Two qubits with XY exchange, and one mode with anisotropic coupling

With Pauli matrices X, Y, Z and an untruncated oscillator a, in units of a's quantum,
H = X₁X₂ + Y₁Y₂ + a†a + [(0.6X₂ − 0.3iY₂)a† + h.c.].
Bound the ground energy E from below, by sums of squares and by constraints on the ground state's moments.

Bounds are rounded outwards (lower ones down, upper ones up). Gaps and percentages come from the printed numbers, unless stated otherwise.

H is real and commutes with Z₁Z₂(−1)^(a†a). A Ritz state with up to 6 quanta gives E ≤ −2.15503782, which is S ≈ 0.155 below the uncoupled level at −2.000. Dropping the square A†A with A = 0.6X₂ − 0.3iY₂ + a leaves −0.45 − 0.36Z₂ + X₁X₂ + Y₁Y₂, so E ≥ −2.4822, a gap of 2.1 S.

Any other squares A†A may be dropped too, if what remains acts on the qubits alone. Letting A combine a, a† and qubit operators of the same symmetry gives −2.1676, closing 96% of that gap. Further terms in A, the best pair first, with the runners-up in brackets:
Z₁Z₂a and Z₁Z₂a†: −2.15556, 99.8% closed (in their place, the pair with Y₁Y₂a would reach about −2.15727 and that with Z₂a −2.15886).

Pruned and rounded, such a certificate is H = R + Σ Qᵢⱼvᵢ†vⱼ, with Q positive semidefinite and given by its lower triangle:
v = (X₂, iY₂, X₁Z₂, iY₁Z₂, a, a†),
Q = [0.572; 0.094, 0.284; 0.105, 0.258, 0.241; 0.456, 0.119, 0.113, 0.397; 0.403, −0.182, −0.106, 0.187, 0.894; 0.197, 0.118, 0.106, 0.187, 0, 0.106].
Expanding reproduces H's terms with oscillators, here up to adjoints:
X₂a: 0.403 + 0.197 = 0.6
iY₂a: 0.182 + 0.118 = 0.3
a†a: 0.894 + 0.106 = 1
X₁Z₂a: −0.106 + 0.106 = 0
iY₁Z₂a: −0.187 + 0.187 = 0
What remains is R = −1.6 + 0.226Z₁ + 0.188Z₂ + 0.484X₁X₂ + 0.088Y₁Y₂, whose lowest eigenvalue gives E ≥ −2.174. This short version closes 94% of the first gap.

Allowing every A that is linear in the oscillator is the same as minimizing ⟨H⟩ over moments of degree 2 with all ⟨A†A⟩ ≥ 0, and gives −2.15550. An eigenstate also has ⟨[H, O]⟩ = 0, which that optimum violates. Of the most violated cases, these four gain most, with shares from unrounded bounds:
[H, Z₁a²] = −1.2Z₁X₂a + 0.6iZ₁Y₂a − 2Z₁a² + 2i(X₁Y₂a² − Y₁X₂a²) has the mean 0.0077. Imposed alone, it closes 9.4% of what is left.
[H, Z₁X₂a] = −0.6Z₁ − 0.3Z₁Z₂ − 2iY₁a − Z₁X₂a + 0.6(Z₁Z₂a² − Z₁Z₂a†a) has the mean −0.0073. Imposed alone, it closes 4.4% of what is left.
[H, X₂a] = −0.6 − 0.3Z₂ − X₂a − 2iY₁Z₂a + 0.6(Z₂a² − Z₂a†a) has the mean 0.0069. Imposed alone, it closes 3.9% of what is left.
[H, iY₂a] = −0.3 − 0.6Z₂ − iY₂a − 2X₁Z₂a − 1.2(Z₂a² + Z₂a†a) has the mean −0.0073. Imposed alone, it closes 2.3% of what is left.
A ground state has ⟨O†[H, O]⟩ ≥ 0 as well, since O cannot lower its energy. One case limits the fourth moment:
O = a²: ⟨1.2X₂a†²a − 0.6iY₂a†²a + 2a†²a²⟩ ≤ 0.

In the table O runs over the products whose commutator fits the degree, and ⟨Oᵢ†[H, Oⱼ]⟩ is a positive matrix.
constraints | moments | lower bound | gap/S | time
degree 2: squares | 27 | −2.15550 | 0.0030 | 10 ms
and [H, O] | 27 | −2.15522 | 0.0012 | 20 ms
and O†[H, O] | 27 | −2.155061 | 1.5e-4 | 40 ms
degree 4: squares alone | 65 | −2.15550 | 0.0030 | 40 ms
and O†[H, O] for O = a² | 65 | −2.1550391 | 8.3e-6 | 40 ms
and [H, O] | 65 | −2.15503829 | 3.0e-6 | 40 ms
and O†[H, O] | 65 | −2.15503784 | 1.3e-7 | 80 ms
Squares of degree 4 alone gain nothing, as their quartic terms cannot cancel. The solver's residuals are bounded with the ground state's ‖aᵏψ‖ ≤ 0.9ᵏ, which follows from taking those powers for O. Maximizing ⟨H⟩ under the last row's constraints gives E ≤ −2.1550378 with no trial state.

With ⟨H⟩ held below the Ritz bound, the sixth row encloses these moments of the equal mixture of ground states:
moment | first row's optimum (uncertified) | proved
⟨X₁X₂⟩ | −0.983 | [−0.9830, −0.9829]
⟨Y₁Y₂⟩ | −0.911 | [−0.9123, −0.9122]
⟨X₂a⟩ | −0.230 | [−0.2272, −0.2271]
⟨iY₂a⟩ | −0.082 | [−0.0826, −0.0825]
⟨a²⟩ | 0.113 | [0.1115, 0.1116]
⟨a†a⟩ | 0.064 | [0.0623, 0.0624]